Deep tunnelling of CD₃ in methyl hypobromite

The CD₃ group of methyl hypobromite (SMILES COBr) turns about its C–O bond. In cm⁻¹, on 2π-periodic functions,

H = −3.43 d²/dφ² + V, V = 1067(1 − cos 3φ)/2 + 9(1 − cos 6φ)/2.

V was fitted to MP2/def2-TZVPP energies along a relaxed scan, and F = 3.43 comes from the reduced moment of inertia; the rounded numbers define H.

The ground state, of energy E₀, has period 2π/3. The lowest level whose state gains a phase exp(2πi/3) over that angle lies higher by δ. Bound δ without subtracting two energies. All claims are about this model, not about experiment.

Bounds on E₀, δ and the integrals M and R are rounded outwards (lower ones down, upper ones up), but the tabulated q± and ψ± to the nearest. Ratios, percentages and bounds on δ come from the printed numbers.

Put θ = 3φ, let ψ be the ground state, and write M = ∫ψ² dθ and R = ∫ψ⁻² dθ over one period. Write the other state as fψ, with f(θ + 2π) = exp(2πi/3)f(θ). Then δ = min 30.87∫ψ²|f′|²/∫ψ²|f|². Over any period f changes by √3|f|, so by Cauchy–Schwarz 3|f|² ≤ R∫ψ²|f′|², and δ ≥ 92.61/(MR). Since 4·9 < 1067, V rises all the way from θ = 0 to π, and ψ falls. Now try f = 1 + (exp(2πi/3) − 1)t, with t(θ) = R⁻¹∫₀^θ ψ⁻². It has |f|² = 1 − 3t(1 − t), and ψ²t ≤ θ/R up to π, so ∫ψ²|f|² ≥ M − 3π²/R and δ ≤ 92.61/(MR − 3π²).

A rough E₀ is enough. With c = cos θ, exp(2.86c) has local energy 289.9957 − 445.2118c + 243.5043c² ≥ 86.4, which is Barta's lower bound. The state cos^10(θ/2) has ⟨c⟩ = 10/11 and energy 30.87·10²/76 + 1067/22 + 9·21/(11·12) ≈ 40.62 + 48.50 + 1.43. So 86.4 ≤ E₀ ≤ 90.6.

Start at the barrier top with ψ = 1, ψ′ = 0, and follow ψ″ = qψ, q = (V − E₀)/30.87, into the well. By Sturm's comparison a larger q makes ψ larger. On 4 steps of 45°, use q₊ = (max V − 86.4)/30.87 or q₋ = (min V − 90.6)/30.87, with values of ψ± at each step's end:

θ | V | q₋ | q₊ | ψ₋ | ψ₊
180° to 135° | 1067.0 to 915.2 | 26.71 | 31.77 | 29.0 | 41.8
135° to 90° | 915.2 to 542.5 | 14.64 | 26.85 | 687 | 2560
90° to 45° | 542.5 to 160.8 | 2.273 | 14.77 | 3810 | 61400
45° to 0° | 160.8 to 0.0 | −2.935 | 2.409 | held | 348000

The first entries are cosh(5.168π/4) and cosh(5.636π/4). ψ₋ is held constant from the step on which it would turn down, since the true ψ keeps rising. Integrating exactly, M ≤ 2∫ψ₊² ≤ 6.38×10¹⁰ and R ≤ 2∫ψ₋⁻² ≤ 0.387, which already proves δ ≥ 3.75×10⁻⁹ cm⁻¹. The table refines the steps, and its starred rows use 90.108 ≤ E₀ ≤ 90.109, from 13 plane waves and a Schur complement.

steps | M | R | δ | upper/lower | time
4 | [3.05×10⁷, 6.38×10¹⁰] | [0.354, 0.387] | [3.75×10⁻⁹, 8.58×10⁻⁶] | 2300 | 1 ms
20 | [1.07×10⁹, 5.20×10⁹] | [0.3551, 0.3577] | [4.97×10⁻⁸, 2.44×10⁻⁷] | 4.9 | 2 ms
100 | [1.96×10⁹, 2.93×10⁹] | [0.3554, 0.3566] | [8.86×10⁻⁸, 1.33×10⁻⁷] | 1.50 | 8 ms
500 | [2.20×10⁹, 2.61×10⁹] | [0.35557, 0.35640] | [9.95×10⁻⁸, 1.19×10⁻⁷] | 1.20 | 40 ms
2500 | [2.26×10⁹, 2.55×10⁹] | [0.35559, 0.35638] | [1.01×10⁻⁷, 1.16×10⁻⁷] | 1.15 | 200 ms
2500* | [2.289×10⁹, 2.317×10⁹] | [0.356276, 0.356288] | [1.121×10⁻⁷, 1.136×10⁻⁷] | 1.013 | 200 ms
20000* | [2.3009×10⁹, 2.3044×10⁹] | [0.3562809, 0.3562825] | [1.1279×10⁻⁷, 1.1298×10⁻⁷] | 1.0017 | 1.5 s

At 2500 steps the rough E₀ accounts for 91% of ln(upper/lower). In the end E₀ is known to 0.001 cm⁻¹ and δ to 1.9×10⁻¹⁰, or 0.17% of itself; subtraction would need both levels to 12 digits (uncertified, it gives 1.1289×10⁻⁷). Half a tunnelling period of the CD₃ group in methyl hypobromite is about 0.00015 s. Mathieu's deep-well formula 185.22·√(2/π)·s^(3/4)·exp(−4√s), with s = 1067/30.87 ≈ 34.5643 and the term 9(1 − cos 6φ)/2 ignored, gives 1.29×10⁻⁷, or 1.14 times the lower bound.

Gaps and ratios use the printed bounds unless stated. Intermediate decimals and uncertified values are each rounded from full precision. The final bounds are the row with 20000 steps, and the worked staircase is the first row.